Strictly correlated electrons in Tc⁸⁺ 1s² (2s,2p)⁸ (3s,3p)⁸ 3d¹⁰ (4s,4p)⁷

In the continuum and atomic units, Tc⁸⁺ is given a spherical model density ρ by Slater's rules, with ζ rounded to two decimals. Each shell's radial distribution is ∝ r²ⁿ exp(−2ζr): 1s² has n = 1, ζ = 43 − 0.3 = 42.7; (2s,2p)⁸ has n = 2, ζ = (43 − 7·0.35 − 2·0.85)/2 → 19.43; (3s,3p)⁸ has n = 3, ζ = (43 − 7·0.35 − 8·0.85 − 2)/3 → 10.58; 3d¹⁰ has n = 3, ζ = (43 − 9·0.35 − 18)/3 → 7.28; (4s,4p)⁷ has n = 3.7, ζ = (43 − 6·0.35 − 18·0.85 − 10)/3.7 → 4.22. Pairs at distance d repel with w = 1/d. V is the least mean repulsion of any plan, a joint distribution of the 35 positions with density ρ.

Bounds on V and on integrals are rounded outwards (lower ones down, upper ones up), and percentages come from the printed numbers unless stated otherwise. The tangent's constant term is rounded down, and each ⟨1/r⟩_k is rounded up.

Per electron, the shells have
shell | ⟨1/r⟩ | ⟨r⟩ | ⟨r²⟩ | mean 1/d with itself and later shells
1s | 42.7 | 0.0351 | 0.00165 | 26.69, 9.494, 3.526, 2.427, 1.141
2sp | 9.71 | 0.129 | 0.0199 | 7.059, 3.445, 2.412, 1.140
3sp | 3.53 | 0.331 | 0.125 | 2.731, 2.171, 1.133
3d | 2.43 | 0.481 | 0.264 | 1.879, 1.107
4sp | 1.14 | 0.995 | 1.11 | 0.9080
The Hartree energy is U = ½∬ρρ/d ≈ 2·26.69 + 16·9.494 + 16·3.526 + 20·2.427 + 14·1.141 + 32·7.059 + 64·3.445 + 80·2.412 + 56·1.140 + 32·2.731 + 80·2.171 + 56·1.133 + 50·1.879 + 70·1.107 + 24.5·0.9080 ≈ 1548. The unrounded terms give 1547.561, which is used below.

For a closed-form bound, project each position stereographically to a unit vector X in four dimensions, with r = 0.2 on the equator. Then 1/d = cc′/|X − X′| for c² = 0.4/(0.04 + r²). By its tangent in |X − X′|² near 1.45², 1/|X − X′| is at least 0.7064 + 0.328 X·X′. The pair sums are squares of Σc and ΣcX less self-terms, and a mean square is at least the squared mean. With ∫ρc ≥ 59.34, ∫ρc² ≤ 124.8 and |∫ρcX| ≥ 0.33, this gives V ≥ ½[0.7064(59.34² − 124.8) + 0.328(0.33² − 124.8)] ≥ 1179.

A simple plan puts electron k in the k-th concentric shell of unit charge, in a random direction. By Newton's theorem it sees the inner ones as central charges, so V ≤ Σ(k − 1)⟨1/r⟩_k ≤ 1·25.5 + 2·16.8 + 3·12.8 + 4·10.6 + 5·9.09 + 6·7.96 + 7·7.04 + 8·6.26 + 9·5.58 + 10·5.00 + 11·4.50 + 12·4.10 + 13·3.76 + 14·3.48 + 15·3.24 + 16·3.03 + 17·2.85 + 18·2.68 + 19·2.53 + 20·2.39 + 21·2.25 + 22·2.13 + 23·2.00 + 24·1.88 + 25·1.76 + 26·1.63 + 27·1.51 + 28·1.39 + 29·1.27 + 30·1.15 + 31·1.03 + 32·0.918 + 33·0.800 + 34·0.637 ≤ 1451.

Upper bounds. The mean number N(r) within r is 1, 2, … at r = 0.0300, 0.0504, 0.0699, 0.0870, 0.103, 0.118, 0.134, 0.151, 0.170, 0.190, 0.211, 0.234, 0.256, 0.277, 0.299, 0.320, 0.341, 0.363, 0.385, 0.408, 0.432, 0.458, 0.486, 0.517, 0.552, 0.592, 0.638, 0.692, 0.756, 0.832, 0.921, 1.03, 1.16, 1.36. Cut ρ into 3500 thin shells of equal weight, deal them into 100 equally likely configurations, optimize each one's angles and rotate it at random. Placing electrons at N(r) = t, 1 + t, 2 + t, … for 0 < t < 1 gives V ≤ 1336.25, the zigzag t, 2 − t, 2 + t, 4 − t, 4 + t, … gives 1334.45, and annealing the deal gives 1333.97 (42 s).

Lower bounds. Suppose w ≥ g = u(r) + u(r′) + Σ_{l≤L} K_l(r, r′) P_l(cos θ) at all radii and mutual angles θ, where each kernel K_l is positive semidefinite. Summed over all pairs and self-pairs, its term is a sum of squared multipole moments, which average at least those of ρ (zero for l > 0). So V ≥ 34∫ρu + ½∬ρρK₀ − ½Σ∫ρK_l(r, r). A semidefinite program finds g in 22 radial splines, and interval arithmetic checks it everywhere, lowering it slightly where needed. Gaps to the best plan are relative to U − V ≈ 214:
L | unknowns | V ≥ | gap | time | g at r = r′ = 0.35
0 | 253 | 1017.24 | 148% | 9 s | 1.43
1 | 506 | 1265.97 | 32% | 21 s | 2.02 + 0.89 cos θ
2 | 759 | 1310.81 | 11% | 20 s | 2.20 + 1.18 cos θ + 0.41 P₂
3 | 1012 | 1328.32 | 2.6% | 24 s | 2.34 + 1.44 cos θ + 0.71 P₂ + 0.27 P₃
4 | 1265 | 1332.02 | 0.91% | 33 s | 2.39 + 1.54 cos θ + 0.85 P₂ + 0.38 P₃ + 0.11 P₄
6 | 1771 | 1332.82 | 0.54% | 67 s | 2.43 + 1.62 cos θ + 0.96 P₂ + 0.48 P₃ + 0.19 P₄ + 0.05 P₅
8 | 2277 | 1332.89 | 0.50% | 87 s | 2.43 + 1.62 cos θ + 0.96 P₂ + 0.48 P₃ + 0.19 P₄ + 0.05 P₅
Terms of g under 0.005 in size are left out.

So 1332.89 ≤ V ≤ 1333.97, and rounding outwards, −214.68 ≤ V − U ≤ −213.59. What follows is uncertified. In the best plan, multipole fluctuations account for 2% of the unrounded gap (l = 1), 3% (l = 2), 5% (l = 3), 4% (l = 4), 4% (l = 5) and 2% (l = 7). The rest is any other l, w − g on the plan's pairs, and discretization. The point-charge-plus-continuum model of V − U, −1.451∫ρ^(4/3) + 0.005317∫|∇ρ|²/ρ^(4/3) ≈ −221.60 + 7.77 = −213.83, lies inside that bracket.

The bound's derivative approximates the Kantorovich potential v = δV/δρ; a trap −v would balance the repulsion. The last three columns are averages over the best plan, for an electron at r and for the count within r:
r | N(r) | ρ | v − v(1.7) | r² × outward force | distance to nearest neighbour | count's variance
0.013 | 0.20 | 16571 | 148 | 0.05 | 0.059 | 0.2
0.022 | 0.60 | 8056 | 145 | 0.20 | 0.056 | 0.2
0.093 | 4.38 | 586 | 111 | 3.49 | 0.092 | 0.5
0.15 | 7.95 | 200 | 91.9 | 6.61 | 0.13 | 1.3
0.23 | 11.84 | 68 | 72.6 | 10.50 | 0.18 | 0.7
0.31 | 15.53 | 39 | 59.0 | 14.14 | 0.23 | 0.8
0.39 | 19.24 | 23 | 48.6 | 17.32 | 0.28 | 0.8
0.49 | 23.13 | 11 | 38.7 | 20.79 | 0.34 | 1.0
0.63 | 26.85 | 4.1 | 28.5 | 24.30 | 0.43 | 1.0
0.89 | 30.67 | 1.1 | 16.3 | 28.28 | 0.60 | 0.6
1.5 | 34.42 | 0.084 | 2.54 | 31.94 | 1.1 | 0.2
1.7 | 34.76 | 0.030 | 0 | 32.26 | 1.3 | 0.2

How closely the rounded series for g follow w at r = r′ = 0.35 (rounded and not yet lowered, they can slightly exceed it):
θ | w | L = 1 | L = 2 | L = 4 | L = 8
15° | 10.94 | 2.88 | 3.71 | 5.02 | 5.40
30° | 5.52 | 2.79 | 3.48 | 4.38 | 4.58
45° | 3.73 | 2.65 | 3.14 | 3.58 | 3.63
60° | 2.86 | 2.47 | 2.74 | 2.86 | 2.86
75° | 2.35 | 2.25 | 2.34 | 2.33 | 2.34
90° | 2.02 | 2.02 | 2.00 | 2.01 | 2.02
105° | 1.80 | 1.79 | 1.73 | 1.80 | 1.80
120° | 1.65 | 1.58 | 1.56 | 1.65 | 1.65
150° | 1.48 | 1.25 | 1.43 | 1.47 | 1.49
180° | 1.43 | 1.13 | 1.43 | 1.43 | 1.43

Each program's dual is a relaxed pair distribution. In any plan 35 + 2⟨Σ_{i<j} P_l(cos θ)⟩ is a mean square, but these distributions need to keep it nonnegative only for l ≤ L:
l | L = 1 | L = 2 | L = 4 | L = 8 | plan
1 | 0.1 | 0.3 | 0.2 | 0.2 | 0.2
2 | −544 | 0.8 | 1.5 | 1.3 | 1.6
3 | 83 | −545 | 1.0 | 2.2 | 2.2
4 | 455 | 392 | 13 | 14 | 9
5 | −23 | 11 | −180 | 24 | 23
6 | −295 | 388 | 239 | 56 | 51